Hydrogen in a spherical cavity with a screening cloud: Temple and Lehmann bounds

In atomic units, H = −½∇² − 1/r + 0.375 − 0.0078125r² acts in the 3D continuum region r < 4, with ψ = 0 at r = 4. The terms after the first two are the potential of a uniform cloud of charge −1 that fills the ball. Enclose E, the lowest level with ℓ = 1. Levels are counted within that sector.

Bounds, including intermediate ones, are rounded outwards (lower ones down, upper ones up). Gaps and percentages come from the printed numbers.

If E < ρ ≤ E₂, the second level, then (H − E)(H − ρ) ≥ 0. That gives Temple's E ≥ ⟨H⟩ − variance/(ρ − ⟨H⟩) whenever ⟨H⟩ < ρ. The terms 0.375 − 0.0078125r² are at least 0.25. Removing the wall at r = 4 lowers every level, to the Coulomb level n = 1 + 2 = 3, so E₂ ≥ −1²/(2·3²) + 0.25 ≥ 0.1944. A share 0.26 of the kinetic energy holds −1/r above its level n = 2, −0.125/0.26. The other 0.74 sees the empty cavity, whose second level exceeds 1.864, so E₂ ≥ 0.74·1.864 − 0.125/0.26 + 0.25 ≥ 1.148. The tangent 1/r ≤ (5/8)/r² + 2/5 turns the empty cavity's Bessel order 3/2 into 1. That function's second positive zero exceeds 7.015, so E₂ ≥ 7.015²/32 − 2/5 + 0.25 ≥ 1.387. Rounding down, take ρ = 1.3.

Put r = 4x and write the radial function as r f(x). On 0 < x < 1,
  Hf = [−x f″ − 4f′ − (8 − 12x + 4x³)f]/(32x).
The measure is x⁴ dx, and f needs f(1) = 0. The first three basis functions are
  f₁ = 1 − x,  Hf₁ = −(1/8)/x + 5/8 − (3/8)x − (1/8)x² + (1/8)x³
  f₂ = x − x²,  Hf₂ = −(1/8)/x + 1/16 + (5/8)x − (3/8)x² − (1/8)x³ + (1/8)x⁴
  f₃ = x² − x³,  Hf₃ = −5/16 + (5/16)x + (5/8)x² − (3/8)x³ − (1/8)x⁴ + (1/8)x⁵
i, j | ⟨fᵢ, fⱼ⟩ | ⟨fᵢ, Hfⱼ⟩ | ⟨Hfᵢ, Hfⱼ⟩
1, 1 | 1/105 | 13/2520 | 379/88704
1, 2 | 1/168 | 37/10080 | 15319/3548160
2, 2 | 1/252 | 67/22176 | 13051/2562560
1, 3 | 1/252 | 151/55440 | 98011/23063040
2, 3 | 1/360 | 1093/443520 | 250039/46126080
3, 3 | 1/495 | 6197/2882880 | 23479/3843840

Alone, f₁ has ⟨H⟩ = 13/24 ≈ 0.5417 and variance 0.15522. Subtracting 0.15522/0.7583 ≈ 0.205 gives E ≥ 0.336.
The 2×2 secular equation 2640ε² − 6200ε + 2361 = 0 has roots 0.47817 and 1.8704 (rounded up), so E ≤ 0.47817. Lehmann's vector, which maximizes the Temple bound, is near
  f = 3f₁ − 2f₂ = 3 − 5x + 2x²,
  Hf = −(1/8)/x + 7/4 − (19/8)x + (3/8)x² + (5/8)x³ − (1/4)x⁴,
with ⟨H⟩ = 401/836 ≈ 0.479665 and variance 0.002563. Subtracting 0.002563/0.8203 ≈ 0.003124 gives E ≥ 0.47654.
The 3×3 secular equation ε³ − 6.31884ε² + 9.58670ε − 3.24597 ≈ 0 has roots 0.47755, 1.6043 and 4.2371 (rounded up), so E ≤ 0.47755. Lehmann's vector is near
  f = 27f₁ − 26f₂ + 6f₃ = 27 − 53x + 32x² − 6x³,
  Hf = −(1/8)/x + 107/8 − (49/2)x + (81/8)x² + (35/8)x³ − 4x⁴ + (3/4)x⁵,
with ⟨H⟩ = 151441/317122 ≈ 0.47754807 and variance 1.695e-5. Subtracting 1.695e-5/0.8225 ≈ 0.00002061 gives E ≥ 0.4775274.

More polynomials close the gap, which is given relative to Δ = E₂ − E ≈ 1.12:
functions | Ritz upper | Temple with Ritz's vector | Lehmann lower | gap/Δ | seconds
1 | 0.55 | 0.33 | 0.33 | 0.20 | 0.001
2 | 0.4782 | 0.4740 | 0.4766 | 0.0014 | 0.002
3 | 0.477544 | 0.477519 | 0.477529 | 1.3e-5 | 0.004
4 | 0.47754087 | 0.47753920 | 0.47754019 | 6.1e-7 | 0.004
6 | 0.4775408190 | 0.4775408103 | 0.4775408148 | 3.8e-9 | 0.007

The lower bound that each floor gives, with three functions (the last is min Hψ/ψ for a polynomial with one node):
floor | ρ | Lehmann
free atom | 0.1944 | no bound
shared kinetic energy | 1.148 | 0.4775256
inverse-square tangent | 1.387 | 0.4775312
local energy | 1.59 | 0.4775373
At ρ = 1.3, raising the lower bound from 0.477529 to 0.4775408148 closes 79% of the 3-function gap.

Local-energy bounds on the same level with ∂ψ/∂r = −σψ at r = 4:
σ | lower | upper
0 | 0.0922 | 0.0923
0.2 | 0.1639 | 0.1640
2 | 0.3804 | 0.3805
∞ (ψ = 0) | 0.4775 | 0.4776